Weighted clusters for the spin-1/2 XXZ model on the honeycomb lattice, Δ = 3

Spins 1/2 sit on the infinite honeycomb lattice. Its 2D cell has two sites (A1, A2), and A2(−1,0) is A2 shifted by (−1,0) cells. Each cell's three bonds are equivalent, with J = 1: A1–A2, A1–A2(−1,0), A1–A2(0,−1).
H = Σ J (SˣᵢSˣⱼ + SʸᵢSʸⱼ + Δ SᶻᵢSᶻⱼ) counts each bond once, with Δ = 3 and ħ = 1. Bound the ground-state energy per site, e.

Bounds are rounded outwards (lower ones down, upper ones up). Gaps and percentages come from the printed numbers.

Let t be the mean of ⟨SˣSˣ + SʸSʸ⟩ over the bonds and z that of ⟨SᶻSᶻ⟩ over the bonds. Then e = 1.5 t + 4.5 z. One bond splits by its total Sᶻ, with levels −1.25, −0.25, 0.75. Term by term, e ≥ −(3/2) × 1.25 = −1.8750.

Any state bounds e from above. These repeat a unit along the given cell vectors, perhaps with commuting or disjoint gates on top, so that interval arithmetic can evaluate them on the infinite lattice.
optimized unit | repeated by | e ≤
two unentangled spins | (1,0) (0,1) | −1.125 + 10⁻⁶
two spins with 3 commuting gates exp(−iθSᶻSᶻ), one a bond, in local axes | (1,0) (0,1) | −1.1850
one 16-site cluster | (3,−2) (1,2) | −1.1738
one 16-site cluster joined by four 4-site gates | (3,−2) (1,2) | −1.1864

For Anderson's cluster bound, spread one cell's total couplings, 3 for t and 9 for z, over the matching terms in a cluster, to make an operator W. Averaged over its symmetry copies, ⟨W⟩ = 2e in the ground state, so e ≥ λ/2 for its lowest eigenvalue λ. The weights can be tuned, and other terms added with weights that cancel over equivalent places, since neither changes that average. These are six of 31 clusters tried with tuned weights, each the best trade-off of bound and simplicity in its size range, except III, picked as a weaker contrast:
I, A1 with its three neighbours: A1, A2, A2(−1,0), A2(0,−1)
II, a bond with its four neighbours: A1, A2, A1(1,0), A1(0,1), A2(−1,0), A2(0,−1)
III, a hexagon: A1, A2, A1(1,0), A2(1,−1), A1(1,−1), A2(0,−1)
IV, A1 with its three neighbours and five further sites: A1, A2, A2(−1,0), A2(0,−1), A1(−1,0), A1(0,−1), A2(−1,−1), A1(1,−1), A1(−1,1)
V, a hexagon with its six neighbours: A1, A2, A1(1,0), A2(1,−1), A1(1,−1), A2(0,−1), A1(0,1), A1(0,−1), A2(1,0), A2(−1,0), A1(2,−1), A2(1,−2)
VI, a bond with its four neighbours and eight further sites: A1, A2, A1(1,0), A1(0,1), A2(−1,0), A2(0,−1), A1(1,−1), A1(−1,1), A2(1,−1), A2(−1,1), A1(−1,0), A1(0,−1), A2(1,0), A2(0,1)

The table has certified lower bounds on e, with the number of free weights in brackets. The gap is from a row's best bound to the best trial state's energy, relative to that energy's magnitude, 1.1864.
cluster | sites | bonds | equal weights | tuned weights | added pair terms | added four-site terms | gap | seconds
I | 4 | 3 | −1.2411 | none free | none free | none free | 4.6% | <0.1
II | 6 | 5 | −1.2361 | −1.2084 (2) | −1.2084 (4) | −1.2084 (7) | 1.9% | 0.4
III | 6 | 6 | −1.2739 | none free | none free | none free | 7.4% | 0.1
IV | 9 | 9 | −1.2257 | −1.1942 (8) | −1.1880 (30) | not run | 0.13% | 0.7
V | 12 | 12 | −1.2206 | −1.1890 (2) | −1.1873 (6) | −1.1870 (40) | 0.051% | 5
VI | 14 | 15 | −1.2167 | −1.1878 (8) | −1.1871 (38) | not run | 0.059% | 14
On V, tuned weights close 92% of the gap from −1.2206, added pair terms 5.0% and added four-site terms 0.88%. The 4 sites of I beat the 6 of III by 0.0328.

Number the sites of V from 1 to 12. Each row's terms share its weight evenly.
for | terms | equal weight | mean in a ground state of that W | tuned weight
t | 1–2, 1–6, 2–3, 3–4, 4–5, 5–6 | 1.5 | −0.077 | 1.5
t | 1–10, 2–7, 3–9, 4–11, 5–12, 6–8 | 1.5 | −0.185 | 1.5
z | 1–2, 1–6, 2–3, 3–4, 4–5, 5–6 | 4.5 | −0.211 | 8.8
z | 1–10, 2–7, 3–9, 4–11, 5–12, 6–8 | 4.5 | −0.243 | 0.2
Equal weights let t be −0.185 on 1–10 but −0.077 on the equivalent 1–2. Tuning gives these two terms the weights 0.25 and 0.25, and both means become −0.087 in a mixture of the tuned W's lowest states. For total Sᶻ = 0, 1, 2, 3, 4, W's lowest levels are −2.3779, −2.3540, −2.3308, −2.3056, −1.1066, and no other sector goes below the least of them. With these rounded weights, interval Cholesky factorization proves W ≥ −2.3780, so e ≥ −1.1890.

That optimum still tells apart operators that the lattice makes equivalent. Added terms equalize the set below, the best of up to four tried, using one of the four further free weights.
added terms | mean beforehand | weight
Sᶻ₁Sᶻ₄, Sᶻ₃Sᶻ₆, Sᶻ₂Sᶻ₅ | −0.227 | 1.09
Sᶻ₇Sᶻ₉, Sᶻ₇Sᶻ₁₀, Sᶻ₈Sᶻ₁₀, Sᶻ₈Sᶻ₁₂, Sᶻ₉Sᶻ₁₁, Sᶻ₁₁Sᶻ₁₂ | −0.238 | −1.09
The four earlier weights are now 1.87, 1.13, 6.78, 2.22. With this rounding, W ≥ −2.3747, so e ≥ −1.1874, a gain of 0.0016. The table's −1.1873 comes from a separate certificate, with all six free weights tuned to seven decimals.

The best lower bound is the table's entry for V with added four-site terms, whose certificate isn't printed. So −1.1870 ≤ e ≤ −1.1864. Quantum Monte Carlo on 968 sites at temperature 1/40 gives an uncertified −1.1865 ± 0.0002.

Retuning cluster V, without added terms, at other values of Δ gives these bounds, beside its uncertified means:
Δ | e ≥ | t | z
0 | −0.4437 | −0.30 | −0.07
1 | −0.5848 | −0.26 | −0.13
2 | −0.8495 | −0.14 | −0.21
4 | −1.5475 | −0.06 | −0.24
5 | −1.9128 | −0.05 | −0.24
7 | −2.6519 | −0.04 | −0.25
Used as a trial state at another Δ, the original ground state has energy e + (1.5 z)(Δ − 3), which can't be below that row's bound. Since e ≤ −1.1864, Δ = 4 gives z ≥ (−1.5475 + 1.1864)/1.5 ≥ −0.241 and Δ = 2 gives z ≤ (−0.8495 + 1.1864)/(−1.5) ≤ −0.224.